Spectral gap of a quantum graph with 14 vertices and 20 wires

The wires are BD, BI, CF, FH, FL of length 1; AJ, CD, DE, DG, GJ of length 2; AK, EH, EL, IM, JN, KL of length 3; AB, BC, GI, HK of length 4. The Hamiltonian is −d²/dx², with ψ continuous and outgoing slopes that add up to zero at each vertex, so λ₁ = 0. Bound the gap λ₂. How far does it rise when two vertices are merged?

Bounds are rounded outwards (lower ones down, upper ones up). Percentages and ratios come from the printed bounds.

Cutting IM or JN disconnects the graph, so rearrangement compares it only with an interval of the same length 49 (Nicaise): λ₂ ≥ π²/2401 ≥ 0.00411.

From above, take ψ linear on each wire, with A = 3, B = 2, C = −3, D = 0, E = −5, F = −5, G = 5, H = −6, I = 4, J = 7, K = −5, L = −6, M = 6, N = 10.

wire | ℓ | ∫ψ′² | ∫ψ | ∫ψ²
AB | 4 | 1/4 | 10 | 76/3
AJ | 2 | 8 | 10 | 158/3
AK | 3 | 64/3 | −3 | 19
BC | 4 | 25/4 | −2 | 28/3
BD | 1 | 4 | 1 | 4/3
BI | 1 | 4 | 3 | 28/3
CD | 2 | 9/2 | −3 | 6
CF | 1 | 4 | −4 | 49/3
DE | 2 | 25/2 | −5 | 50/3
DG | 2 | 25/2 | 5 | 50/3
EH | 3 | 1/3 | −33/2 | 91
EL | 3 | 1/3 | −33/2 | 91
FH | 1 | 1 | −11/2 | 91/3
FL | 1 | 1 | −11/2 | 91/3
GI | 4 | 1/4 | 18 | 244/3
GJ | 2 | 2 | 12 | 218/3
HK | 4 | 1/4 | −22 | 364/3
IM | 3 | 4/3 | 15 | 76
JN | 3 | 3 | 51/2 | 219
KL | 3 | 1/3 | −33/2 | 91
all | 49 | 523/6 | 0 | 3230/3

Its mean is zero, so λ₂ ≤ (523/6)/(3230/3) = 523/6460 ≤ 0.08096.

On all such functions, ∫ψ′² − 0.078∫ψ² has the diagonal (0.8493, 2.24, 1.568, 2.318, 0.9587, 2.922, 1.042, 1.375, 1.375, 1.151, 0.6567, 1.485, 0.2553, 0.2553) and the off-diagonals −1.013 for ℓ = 1, −0.526 for ℓ = 2, −0.3723 for ℓ = 3 and −0.302 for ℓ = 4. Of its pivots 0.849, 2.13, 1.53, 1.54, 0.779, 2.09, 0.805, 0.593, −0.0027, 157, 0.757, 1.30, 0.072, 0.022, one is negative, so these functions' gap exceeds 0.078. The rest of a general ψ vanishes at the vertices, adds its energy without a cross term, and costs at least π²/16. By Cauchy–Schwarz, 1/λ₂ ≤ 1/0.078 + 16/π², so λ₂ ≥ 0.06924. Dividing the wires into equal elements, the same two arguments give:

length | nodes | lower | upper | width/upper | time
1 | 43 | 0.07559 | 0.07618 | 0.77% | 3 ms
1/2 | 92 | 0.07566 | 0.07582 | 0.21% | 7 ms
1/4 | 190 | 0.075688 | 0.075726 | 0.050% | 30 ms
1/8 | 386 | 0.0756937 | 0.0757030 | 0.012% | 0.1 s

On a wire of length ℓ, a solution of energy k² is fixed by its end values, which allows an exact count. The number of levels below k² is Σ⌊kℓ/π⌋ plus the number of negative Gaussian pivots of the vertex matrix with diagonal Σ cot kℓ and off-diagonals −1/sin kℓ.

Here every kℓ is below π, so only the pivots count.

k | pivots, A to N | count
0.27512 | 3.06, 7.69, 5.52, 5.58, 2.82, 7.58, 2.90, 2.10, −0.244, 26.0, 2.60, 4.37, 0.213, 0.00021 | 1
0.27513 | 3.06, 7.69, 5.52, 5.58, 2.82, 7.58, 2.90, 2.10, −0.244, 26.0, 2.60, 4.37, 0.213, −5.1×10⁻⁵ | 2

The count alone gives 0.0756910 ≤ λ₂ ≤ 0.0756966, and its lower bound is 18 times the first one. The elements' best lower bound is sharper, so in all 0.0756937 ≤ λ₂ ≤ 0.0756966.

Merging is one constraint, so the new gap lies between λ₂ and λ₃. The same count gives λ₃ ≤ 0.1017, and is repeated for seven of the 91 pairs, starting where the trial ψ differs most.

merged | trial ψ at its vertices | new λ₂ ≥ | new λ₂ ≤ | change of midpoint
H with N | −6, 10 | 0.091114 | 0.091115 | +20%
E with M | −5, 6 | 0.085518 | 0.085519 | +13%
A with L | 3, −6 | 0.091523 | 0.091524 | +21%
B with E | 2, −5 | 0.092145 | 0.092146 | +22%
D with F | 0, −5 | 0.092250 | 0.092252 | +22%
C with L | −3, −6 | 0.080451 | 0.080452 | +6.3%
E with H | −5, −6 | 0.076996 | 0.076997 | +1.7%

Among these, the largest rise is 22%, for D with F.